Inner projections for two electrons on a 4-sphere

Two electrons on the surface of a 4-sphere in ℝ⁵ have H = −½(∇₁² + ∇₂²) + V, with V = 2/r along the chord r, for unit radius. For a radius of 2 bohr the energy is E/4 hartree. E is the second level of symmetry ¹D°, whose states are functions of r times (x₁y₂ − x₂y₁)(z₁ − z₂) + (x₁z₂ − x₂z₁)(y₁ − y₂).

Bounds are rounded outwards (lower ones down, upper ones up). Gaps come from the printed numbers.

Write the state as f(r) times the free state with orbital momenta 1 and 2. On f, H = 7 + K + V, and means ⟨…⟩ have the weight r⁷(4 − r²)² on [0, 2]. Here Krᵏ = ¼k(k + 12) rᵏ − k(k + 6) rᵏ⁻², so Kr = −7/r + (13/4)r and Kr² = −16 + 7r². Its levels are 0, 7, 16, 27, … ⟨Krᵏ⟩ = 0 and ⟨r⟩ = 640/429 give ⟨r⁻¹⟩ = 160/231, ⟨r²⟩ = 16/7, ⟨r³⟩ = 512/143, ⟨r⁴⟩ = 40/7 and ⟨r⁵⟩ = 2048/221.

Schwarz's inequality gives V ≥ |g⟩⟨g|/⟨g²/V⟩ for any g. Choosing g = (K − ε)f makes this weaker repulsion solvable: it lifts as many of K's levels above ε as the quadratic form G = ⟨fg⟩ + ⟨g²/V⟩ has negative directions. Try f = 1 − (7/16)r², with Kf = 7 − (49/16)r² and 1/V = r/2:
⟨f²⟩ = ⟨1 − (7/8)r² + (49/256)r⁴⟩ = 1 − 2 + 35/32 = 3/32
⟨rf²⟩ = ⟨r − (7/8)r³ + (49/256)r⁵⟩ = 640/429 − 448/143 + 392/221 = 88/663.
So G = (44/663)(ε − 7)² − (3/32)(ε − 7), negative from 7.000 to 8.413. Hence E − 7 ≥ 8.412.

At ε = 8.535, one of two levels must be lifted:
f = 1 + 0.656r − 0.859r²
g = −4.592/r + 5.209 − 3.46696r + 1.318565r²
⟨fg⟩ ≈ −0.298190
⟨g²/V⟩ ≈ 0.298020.
G ≈ −0.000170 < 0, so E − 7 ≥ 8.535. Bazley's projection on 2, 3, 4, 8 and 16 of K's eigenfunctions gives 8.461, 8.526, 8.5361, 8.539281 and 8.5393724.

Building f from the first n of 1, r, r², …, with Rayleigh–Ritz in the same, encloses E − 7. Gaps are relative to V's shift of this level, about 1.54.
n | lower | upper | gap | time
3 | 8.5359 | 8.5398 | 0.25% | 10 ms
4 | 8.5393647 | 8.5393747 | 0.00065% | 10 ms
6 | 8.5393740960 | 8.5393740973 | 8.4×10⁻⁸% | 20 ms
So 15.5393740960 ≤ E ≤ 15.5393740973.